Saturation field of competing exchange on the J₁–J₂ square lattice, J = (−1, 1)

Spins 1/2 sit on the infinite J₁–J₂ square lattice. Its 2D cell has one site (A), and A(1,0) is A shifted by (1,0) cells. Each cell's four bonds form two symmetry classes:
class 1, J₁ = −1: A–A(1,0), A–A(0,1) (first neighbours, making a connected net)
class 2, J₂ = 1: A–A(1,1), A–A(1,−1) (second neighbours, making separate nets)
H = Σ J Sᵢ·Sⱼ − h Σ Sᶻᵢ counts each bond once, with ħ = 1. Bound h*, the least h at which the fully polarized state is a ground state.

Bounds are rounded outwards (lower ones down, upper ones up), and a tiny safety margin can shift even round values. Gaps and percentages come from the printed bounds.

Let p₁, p₂ average the singlet projector Π = 1/4 − S·S by class, and n average ν = 1/2 − Sᶻ. A cell's energy exceeds the polarized state's by 2p₁ − 2p₂ + hn. Since 0 ≤ Πᵢⱼ ≤ νᵢ + νⱼ, and the antiferromagnetic couplings sum to 4 at A, h* ≤ 4.

Give a magnon, or one flipped spin, the amplitudes u = 1 on A, changing sign with each step along the second axis. A bond's Π is then (Δu)²/2, and by class Σ(Δu)² is 4 and 2 × 2² = 8. So h* ≥ (−4 + 8)/(2 × 1) = 2.

Each of these optimized states lies below the polarized one for h under its entry, by interval arithmetic.
state | h* ≥
two magnons over 3000 nearby relative positions, with Bloch phases (0°, 0°) per cell | 2.073
three magnons over 9000 nearby relative positions, with Bloch phases (180°, 0°) per cell | 2.028
two unentangled spins, repeated by (1,0) (0,2), with n = 0.05 | 1.901
one 16-site cluster, repeated by (3,2) (2,−4), with n = 0.12 | 1.916
one 12-site cluster joined by three 4-site gates, repeated by (3,0) (1,4), with n = 0.15 | 1.949
A search for compact bound states of four magnons found none that beats one magnon.

Spread the coefficients of 2p₁ − 2p₂ + hn over a cluster to make an operator W, perhaps with added terms whose weights cancel over equivalent places. If W ≥ 0, then summing its symmetry copies shows that no state lies below the polarized one, so h* ≤ h. Here are six of 50 clusters tried with tuned weights, each the best trade-off of bound and simplicity in its size range, except V, picked as a weaker contrast:
I, A with four of its eight neighbours: A, A(1,0), A(−1,0), A(0,1), A(0,−1)
II, a triangle with four of its twelve neighbours: A, A(1,0), A(0,−1), A(1,−1), A(−1,1), A(1,1), A(−1,−1)
III, a triangle with six of its twelve neighbours: A, A(1,0), A(0,−1), A(1,−1), A(−1,1), A(1,1), A(−1,−1), A(2,0), A(0,−2)
IV, A with its eight neighbours and three further sites: A, A(−1,0), A(1,0), A(0,1), A(0,−1), A(−1,1), A(−1,−1), A(1,1), A(1,−1), A(−2,0), A(0,2), A(0,−2)
V, a class-2 square with eight of its 17 neighbours: A, A(1,1), A(2,0), A(1,−1), A(0,1), A(0,−1), A(2,1), A(2,−1), A(−1,0), A(3,0), A(1,2), A(1,−2)
VI, A with its eight neighbours and four further sites: A, A(1,0), A(−1,0), A(0,1), A(0,−1), A(1,1), A(1,−1), A(−1,1), A(−1,−1), A(2,0), A(−2,0), A(0,2), A(0,−2)
The table has the best h at which a search by Newton's method certified each, to 0.001, with the number of free weights in brackets.
cluster | sites | equal weights | tuned weights | added pair terms | added three-site terms | gap relative to 2.073 | seconds
I | 5 | 3.751 | 2.626 (1) | none free | none free | 27% | 0.6
II | 7 | 5.031 | 2.521 (9) | 2.457 (25) | 2.452 (70) | 18% | 2
III | 9 | 3.717 | 2.413 (13) | 2.341 (43) | not run | 13% | 3
IV | 12 | 2.981 | 2.336 (21) | 2.286 (81) | not run | 10% | 12
V | 12 | 2.606 | 2.486 (4) | 2.353 (14) | not run | 14% | 6
VI | 13 | 2.948 | 2.317 (7) | 2.271 (23) | not run | 9.6% | 13

At h = 2.32, number the sites of VI from 1 to 13 and share out these weights evenly:
Π, class 1, total 2: 0.88 over 1–2, 1–3, 1–4, 1–5; 0.973 over 2–6, 2–7, 3–8, 3–9, 4–6, 4–8, 5–7, 5–9; 0.147 over 2–10, 3–11, 4–12, 5–13
Π, class 2, total −2: −0.752 over 1–6, 1–7, 1–8, 1–9; −0.533 over 2–4, 2–5, 3–4, 3–5; −0.715 over 6–10, 6–12, 7–10, 7–13, 8–11, 8–12, 9–11, 9–13
ν, total 2.32: 0.42 over 1; 0.337 over 2, 3, 4, 5; 0.992 over 6, 7, 8, 9; 0.571 over 10, 11, 12, 13
With 1 to 6 flipped spins, W's lowest levels are 0.00042, 0.00049, 0.011, 0.063, 0.12, 0.21, and no other sector of flipped spins goes below the least of them. Interval Cholesky factorization proves W ≥ 0.00042 outside the polarized state, where it vanishes, so h* ≤ 2.32. The table's 2.317 comes from a separate certificate at that h, with the weights tuned to seven decimals.

The best upper bound is the table's entry for VI with added pair terms, whose certificate isn't printed. So 2.073 ≤ h* ≤ 2.271. Cluster VI closes 90% of the distance from 4 to 2.073. The softest single magnon found would put the threshold at 2.000, which the state of two magnons proves too low by at least 0.073.